Weighted cluster bounds for the Hubbard model on the anisotropic triangular lattice at n = 1

Spin-½ electrons move on an infinite two-dimensional lattice. The bond vectors, in the lattice basis, are of two types:
  α (sides): (1,0), (0,1), with t = 1
  β (one diagonal): (1,1), with t = 0.7
Each site has six bonds.

  H = −Σ_bonds t T_ij + Σ_sites U d_i,

with T_ij = Σ_σ (c†_iσ c_jσ + h.c.), n_i = n_i↑ + n_i↓ and d_i = n_i↑ n_i↓. Here U = 2. There is n = 1 electron per site, and e is the ground-state energy per site. How well do clusters of 2 to 8 sites, and stars, bound e from below?

Bounds are rounded outwards (lower ones down, upper ones up), and levels are rounded down unless marked “about”. Unless stated otherwise, gaps and percentages come from the printed numbers.

Single bonds. Sharing each site's terms equally among its bonds writes H as a sum of two-site operators h.
  α, 2 per cell: h = −T_12 + (1/3)(d_1 + d_2). Its covalent and even ionic singlets form [[0, −2], [−2, 1/3]]. With N = 0 to 4 electrons the lowest levels are 0, −1, 1/6 − (1/6)√145 ≥ −1.8403, −2/3 and 2/3.
  β, 1 per cell: h = −0.7 T_12 + (1/3)(d_1 + d_2). Its covalent and even ionic singlets form [[0, −1.4], [−1.4, 1/3]]. The levels are 0, −0.7, 1/6 − (1/30)√1789 ≥ −1.2433, −11/30 and 2/3.
The minima add, so e ≥ 2 × (−1.8403) − 1.2433 = −4.9239.

Stars. Give each site its own terms, with μ = 1, and half of each of its bonds. Its neighbours then enter through a single orbital 2, with hopping ½√(Σt²).
  Σt² = 4 × 1² + 2 × 0.7², so h = −√1.245 T_12 + 2 d_1 − n_1, with lowest levels 0, −0.5 − 0.05√598 ≥ −1.7228, −0.5 − 0.1√523 ≥ −2.7870, −0.5 − 0.05√598 ≥ −1.7228 and 0 for N = 0 to 4.
So e ≥ −2.7870 + 1 = −1.7870.

Upper bounds come from trial states. Uncorrelated sites, filled at random so as to minimize just the on-site terms, have energy 0. A Hartree–Fock state with no appreciable local spins and about equal densities on all sites gives e ≤ −1.3034. Separate strips holding 5/6 of the bonds, in matrix-product states of bond dimension 50, give e ≤ −1.0773. A gap is the distance from a lower bound to −1.3034, relative to the energy 1.3034 gained over the uncorrelated sites.

Anderson's clusters. Averaging a ground state over the lattice's symmetries keeps its energy and gives equivalent terms equal means. So if a cluster operator h has the same total coefficient, for each type of term, as one cell of H − μ Σ n_i, then e − μ = ⟨h⟩, which is at least the lowest level λ of h over all sectors of particle number and Sᶻ. Each bound has its own best μ, and a cluster's means refer to a mixture of the lowest states of h with the right density. The table gives the lower bound on e when each total is shared equally, and when the shares are optimized. Sites are named by position, so 10 is the site at (1,0).
row | sites | shape | bonds | largest sector | equal weights | optimized | gap | seconds
(a) | 00 01 11 | triangle | 2α 1β | 9 | −2.5090 | −2.3732 | 82% | <0.1
(b) | 00 01 10 11 | two triangles | 4α 1β | 36 | −2.2997 | −1.9989 | 53% | <0.1
(c) | 00 01 02 11 12 | three triangles | 5α 2β | 100 | −2.1073 | −1.9645 | 51% | 0.2
(d) | 00 01 02 10 11 12 | four triangles | 7α 2β | 400 | −1.9236 | −1.8340 | 41% | 0.5
(e) | 00 01 10 11 12 21 | four triangles | 6α 3β | 400 | −2.1500 | −1.9500 | 50% | 0.5
(f) | 00 01 10 11 12 21 22 | six triangles | 8α 4β | 1225 | −1.8969 | −1.7697 | 36% | 1
(g) | 00 01 02 10 11 12 21 22 | seven triangles | 10α 4β | 4900 | −1.8523 | −1.7030 | 31% | 9
With equal weights (e) loses to some smaller cluster. Optimized, (d) with 6 sites beats every equal-weight row.

Number the sites as listed, from 1. Row (a) has bonds α 12 23, β 13. Its optimized weights, at μ = 3.72, round to
  h = −2(T_12 + T_23)/2 − 0.7 T_13 + 2 d_2 − 1.4(n_1 + n_3)/2 − 2.32 n_2.
With 0, 1, 2, … electrons the lowest levels are about 0.00, −3.35, −6.093, −6.094, −6.094, −6.094, −5.44. The proved minimum gives e ≥ −6.0939 + 3.72 = −2.3739. A separate certificate, not shown, has less rounded coefficients, and its own minimum over all particle numbers gives −2.3732.

Row (c) has bonds α 12 23 24 35 45, β 14 25. Its optimized weights, at μ = 1.73, round to
  h = −0.27 T_12 − 0.39 T_23 − 0.55 T_24 − 0.27 T_35 − 0.52 T_45 − 0.15 T_14 − 0.55 T_25 + 0.16 d_1 + 0.74 d_2 + 0.24 d_3 + 0.41 d_4 + 0.45 d_5 − 0.79 n_2 − 0.05 n_3 − 0.38 n_4 − 0.51 n_5.
The levels are about 0.00, −1.80, −3.42, −3.57, −3.673, −3.695, −3.684, −3.29, −2.79, −2.18, −1.46. The proved minimum gives e ≥ −3.6946 + 1.73 = −1.9646. A separate certificate with less rounded coefficients gives −1.9645.

Row (d) has bonds α 12 14 23 25 36 45 56, β 15 26. Its optimized weights, at μ = 2.08, round to
  h = −0.65(T_12 + T_56)/2 − 0.4(T_14 + T_36)/2 − 0.46(T_23 + T_45)/2 − 0.49 T_25 − 0.7(T_15 + T_26)/2 + 0.73(d_1 + d_6)/2 + 1.31(d_2 + d_5)/2 − 0.04(d_3 + d_4)/2 − 0.68(n_1 + n_6)/2 − 1.3(n_2 + n_5)/2 − 0.1(n_3 + n_4)/2.
The levels are about 0.00, −1.58, −3.01, −3.46, −3.87, −3.916, −3.915, −3.913, −3.905, −3.57, −3.23, −2.74, −2.16. The proved minimum gives e ≥ −3.9157 + 2.08 = −1.8357. A separate certificate with less rounded coefficients gives −1.8340.

Row (f) has bonds α 12 13 24 34 45 46 57 67, β 14 25 36 47. In its certificate, at μ = 1.4, h is the sum over rows of the coefficient times the average of the operators.
operators | equal share | mean at equal shares (uncertified) | optimized coefficient, rounded
T_ij on α bonds, total −2:
  T_12, T_13, T_57, T_67 | 1/2 | 1.10 | −0.31
  T_24, T_34, T_45, T_46 | 1/2 | 0.77 | −1.69
T_ij on β bonds, total −0.7:
  T_14, T_47 | 1/2 | 0.76 | −0.66
  T_25, T_36 | 1/2 | 0.59 | −0.04
d_i, total 2:
  d_1, d_7 | 2/7 | 0.16 | 0.27
  d_2, d_3, d_5, d_6 | 4/7 | 0.28 | 0.36
  d_4 | 1/7 | 0.10 | 1.37
n_i, total −1.4:
  n_1, n_7 | 2/7 | 0.87 | −0.33
  n_2, n_3, n_5, n_6 | 4/7 | 1.15 | −0.24
  n_4 | 1/7 | 0.67 | −0.83
The levels are about 0.00, −1.53, −2.65, −2.87, −3.05, −3.12, −3.170, −3.170, −3.167, −3.143, −3.10, −2.99, −2.87, −2.04, −0.80. The proved minimum gives e ≥ −3.1705 + 1.4 = −1.7705. A separate certificate with less rounded coefficients gives −1.7697. Equal weights let ⟨n_2⟩ exceed ⟨n_4⟩ by 0.48, and the optimum brings both to about 1.00.

Reweighting (f) gains 0.1272, or 21% of its gap at equal weights. By the unrounded bounds of separate runs, reweighting only T_ij gives 67% of that gain, only n_i gives 26% and only d_i gives 21%. Reweighting all but T_ij gives 27%, all but n_i gives 72% and all but d_i gives 82%.

The gap 0.4663 of (f) splits among the terms of H by the difference of their uncertified means:
term | coefficient per site | mean in the bound | in the best trial state | part of the gap
T_ij on α bonds | −2 | 0.8385 | 0.7299 | 0.217
T_ij on β bonds | −0.7 | 0.7199 | 0.4909 | 0.160
d_i | 2 | 0.2056 | 0.2500 | 0.089

Result: −1.7030 ≤ e ≤ −1.3034, a gap of 31%. The lower bound comes from row (g), by a separate certificate that is not shown.